Two-electron density-matrix bounds for triplet CrC, (10e, 10o)

The bond length is set to 1.57 Å. H is the Coulomb Hamiltonian of 10 electrons in the 10 natural orbitals of a ³A₂ CASSCF/def2-TZVP solution, with 10 inner orbitals (6 a₁, 2 b₁, 2 b₂) kept full. This finite model is defined by its integrals in double precision, and its lower bounds say nothing about the continuum.

Orbitals (C2v labels; main atomic weights; outer means beyond the valence shells):
1 (a₁): σ; C 2s 83%, Cr 3d 10%
2 (b₁), 3 (b₂): π; C 2p 50%, Cr 3d 49%
4 (a₁): σ; Cr 3d 53%, C 2p 36%
5 (a₁), 6 (a₂): Cr 3dδ
7 (a₁): σ*; C 2p 62%, Cr 3d 34%
8 (b₁), 9 (b₂): π*; Cr 3d 50%, C 2p 49%
10 (a₁): partly outer σ

The determinant Φ with occupations |2222110000⟩ and unpaired spins up lies at −1080.8225 hartree. E is H's lowest triplet eigenvalue, in millihartree (mEh) from there, and −E will be called the correlation energy. How closely does each positivity condition bound E, and what does it forbid?

Energy bounds are rounded outwards (lower ones down, upper ones up). The gaps and percentages that follow come from the printed numbers, and are rounded down where marked ≥.

⟨H⟩ is linear in the one- and two-electron density matrices (the moments), so its minimum under conditions that every state obeys is a lower bound, here certified in interval arithmetic. The minimizing moments are called the optimum. With annihilators a, occupations n = a†a and their total N, ⟨B†B⟩ ≥ 0 for any linear combination B of monomials aa (D), a†a† (Q) or a†a (G). For aaa (T1) or a†aa (T2), the three-electron terms cancel in ⟨B†B + BB†⟩ ≥ 0. T2′ is ⟨B†B + CC†⟩ ≥ 0, where C is of type a†aa and B adds single annihilators to it. The moments are averaged over the triplet (Ψ's below, too), and obey the sum rules ⟨S²⟩ = 2 and ⟨X(N − 10)⟩ = 0 for X = 1 or a†a. So the 10 electrons form 14 singlet and 31 triplet pairs, as do the 10 holes. The 755 distinct moments fill blocks of these sizes.
operators | A₁ | A₂ | B₁ | B₂
D, Q, spin 0 | 22 | 9 | 12 | 12
D, Q, spin 1 | 12 | 9 | 12 | 12
G, spin 0 | 34 | 18 | 24 | 24
G, spin 1 | 34 | 18 | 24 | 24
T1, spin 1/2 | 93 | 73 | 82 | 82
T1, spin 3/2 | 24 | 32 | 32 | 32
T2, spin 1/2 | 284 | 220 | 248 | 248
T2, spin 3/2 | 117 | 105 | 114 | 114

H couples Φ by V = 35 mEh to a function with occupations |2221111000⟩ that lies Δ = 216 above it, so those two alone reach about Δ/2 − √(V² + Δ²/4) = −5.5. Full CI (7,476 ³A₂ functions) gives a state Ψ with the leading weights |2222110000⟩ 0.733, |2221111000⟩ 0.032, |2122110100⟩ 0.025, |2212110010⟩ 0.025, |2220112000⟩ 0.023, |2112110110⟩ 0.022 and occupations 1.976, 1.843, 1.843, 1.826, 1.000, 1.000, 0.173, 0.158, 0.158, 0.023. Ψ proves E ≤ −273.66 and is numerically exact, so a lower bound's gap to that is its own slack. Among cheaper upper bounds, CISD (247 functions) gives −220, CISDT (1,337 functions) gives −234 and CISDTQ (3,713 functions) gives −267.5, with excitations counted by orbital occupations.

In the ladder, Pauli caps each spin orbital at one electron. An eigenvalue is the least value of a condition's mean square over B with coefficients of norm 1, and the last column has those below −10⁻⁵ of the next two conditions, at each optimum.
conditions | E ≥ | gap | gap over −E | seconds | eigenvalues
D | −7833 | 7559.34 | 2762% | 0.2 | Q −4.0, G −20
D+Pauli | −6267 | 5993.34 | 2190% | 0.2 | Q −1.0, G −6.1
DQ | −4435 | 4161.34 | 1521% | 0.5 | G −4.0, T1 −0.50
DG | −349.0 | 75.34 | 28% | 0.4 | Q −0.13, T1 −0.13
DQG | −325.0 | 51.34 | 19% | 0.4 | T1 −0.033, T2 −0.048
DQG+T1 | −304.1 | 30.44 | 11% | 1.0 | T2 −0.016, T2′ −0.031
DQG+T2 | −289.12 | 15.46 | 5.6% | 7.5 | T1 −0.0012, T2′ −0.0098
DQG+T1+T2 | −289.03 | 15.37 | 5.6% | 8.6 | T2′ −0.0097
DQG+T1+T2′ | −280.60 | 6.94 | 2.5% | 11 | –

D alone lets orbital 4 [σ] hold 3.86 electrons, and Pauli closes 21% of the D gap.

The D+Pauli optimum violates Q, for example on orbital 1 [σ]. For B = a†₁↑a†₁↓, B†B = (1−n₁↑)(1−n₁↓) = 1 − n₁↑ − n₁↓ + n₁↑n₁↓ has the mean 0.004 in Ψ, but −0.542 in that optimum. In all, Q closes 31% of the D+Pauli gap. Imposing this inequality alone gives E ≥ −6251, or 0.9% of the gain from Q.

The DQ optimum violates G, for example on orbitals 3 [π], 9 [π*] and 10 [partly outer σ]. Take B₁ = a†₉↑a₁₀↑ and B₂ = a†₃↑a₁₀↑.
rounded mean of | Ψ | DQ
B₁†B₁ = (1−n₉↑)n₁₀↑ = n₁₀↑ − n₉↑n₁₀↑ | 0.009 | 0.125
B₂†B₂ = (1−n₃↑)n₁₀↑ = n₁₀↑ − n₃↑n₁₀↑ | 0.003 | −0.103
B₁†B₂ = −n₁₀↑a†₃↑a₉↑ | 0.000 | 0.476
The last column's −0.103 for B₂ is already impossible, and the cross term makes it worse. For B = B₁ − B₂, ⟨B†B⟩ = 0.125 − 0.103 − 2×0.476 = −0.930, against 0.012 in Ψ. In all, G closes 99% of the DQ gap. Imposing this 2×2 block alone gains next to nothing. All of G on these 3 orbitals gains next to nothing.

The DG optimum violates Q, for example on orbitals 1, 4 [σ] and 5 [Cr 3dδ]. Take B₁ = a†₁↑a†₄↓ and B₂ = a†₅↑a†₅↓.
rounded mean of | Ψ | DG
B₁†B₁ = (1−n₁↑)(1−n₄↓) = 1 − n₁↑ − n₄↓ + n₁↑n₄↓ | 0.005 | 0.022
B₂†B₂ = (1−n₅↑)(1−n₅↓) = 1 − n₅↑ − n₅↓ + n₅↑n₅↓ | 0.001 | 0.006
B₁†B₂ = a₄↓a₁↑a†₅↑a†₅↓ = a†₅↑a†₅↓a₄↓a₁↑ | 0.000 | −0.034
In the last column the cross term's size exceeds the Cauchy–Schwarz limit √(0.022×0.006) = 0.011. For B = B₁ + B₂, ⟨B†B⟩ = 0.022 + 0.006 − 2×0.034 = −0.040, against 0.006 in Ψ. In all, Q closes 32% of the DG gap. Imposing this 2×2 block alone gains next to nothing. All of Q on these 3 orbitals gives E ≥ −348.8, or 0.8% of the gain from Q.

The DQG optimum violates T1, for example on orbitals 5 [Cr 3dδ] and 8 [π*]. For B = a₈↑a₅↓a₅↑ (braces are anticommutators), {B†, B} = n₅↑n₅↓n₈↑ + (1−n₅↑)(1−n₅↓)(1−n₈↑) = 1 − n₅↑ − n₅↓ − n₈↑ + n₅↑n₅↓ + n₅↑n₈↑ + n₅↓n₈↑ has the mean 0.001 in Ψ, but −0.005 in that optimum. In all, T1 closes 41% of the DQG gap. Imposing this inequality alone gains next to nothing. All of T1 on these 2 orbitals gains next to nothing.

The DQG optimum violates T2, for example on orbitals 2 [π] and 5 [Cr 3dδ]. For B = a†₂↓a₅↓a₅↑, {B†, B} = (1−n₂↓)n₅↑n₅↓ + n₂↓(1−n₅↑)(1−n₅↓) = n₂↓ − n₂↓n₅↑ − n₂↓n₅↓ + n₅↑n₅↓ has the mean 0.001 in Ψ, but −0.005 in that optimum. In all, T2 closes 70% of the DQG gap. Imposing this inequality alone gains next to nothing. All of T2 on these 2 orbitals gains next to nothing.

The DQG+T1 optimum violates T2, for example on orbitals 1, 4 [σ]. For B = a†₁↓a₄↑a₁↑, {B†, B} = n₁↑(1−n₁↓)n₄↑ + (1−n₁↑)n₁↓(1−n₄↑) = n₁↓ − n₁↑n₁↓ + n₁↑n₄↑ − n₁↓n₄↑ has the mean 0.005 in Ψ, but −0.002 in that optimum. In all, T2 closes 50% of the DQG+T1 gap. Imposing this inequality alone gains next to nothing. All of T2 on these 2 orbitals gives E ≥ −303.9, or 1.3% of the gain from T2.

T2′ closes 55% of the DQG+T1+T2 gap. Its eigenvalue −0.0097 at that optimum belongs to B = 0.63 a₇↑ − 0.38 a₁₀↑ − 0.31 a₄↑ + 0.14 a₁↑ − 0.11 n₇↓a₇↑ + …

The optima's moments, here and above, are uncertified. In this selection, n with no arrow counts both spins, and S is an orbital's spin.
rounded mean of | Ψ | DQG+T1+T2′ | DQG+T1 | DQG | DQ
n₁ | 1.976 | 1.973 | 1.968 | 1.958 | 1.000
n₂, n₃ | 1.843 | 1.832 | 1.818 | 1.813 | 1.000
n₄ | 1.826 | 1.818 | 1.799 | 1.791 | 1.000
n₅, n₆ | 1.000 | 1.001 | 0.991 | 1.002 | 1.000
n₇ | 0.173 | 0.182 | 0.209 | 0.213 | 1.000
n₈, n₉ | 0.158 | 0.169 | 0.186 | 0.181 | 1.000
n₁₀ | 0.023 | 0.025 | 0.036 | 0.045 | 1.000
a†₇↑a†₇↓a₄↓a₄↑ | −0.170 | −0.173 | −0.177 | −0.192 | 0.000
a†₈↑a†₈↓a₂↓a₂↑ | −0.164 | −0.167 | −0.183 | −0.184 | −0.276
a†₁₀↑a†₁₀↓a₁↓a₁↑ | −0.032 | −0.034 | −0.040 | −0.045 | 0.000
S₅·S₆ | 0.249 | 0.249 | 0.246 | 0.249 | 0.000
S₂·S₈ | −0.020 | −0.019 | −0.024 | −0.030 | 0.385

So −280.60 ≤ E ≤ −273.66. CISD provably holds at least 220/325.0 ≥ 67.6% of the correlation energy by DQG, and 220/280.60 ≥ 78.4% by DQG+T1+T2′.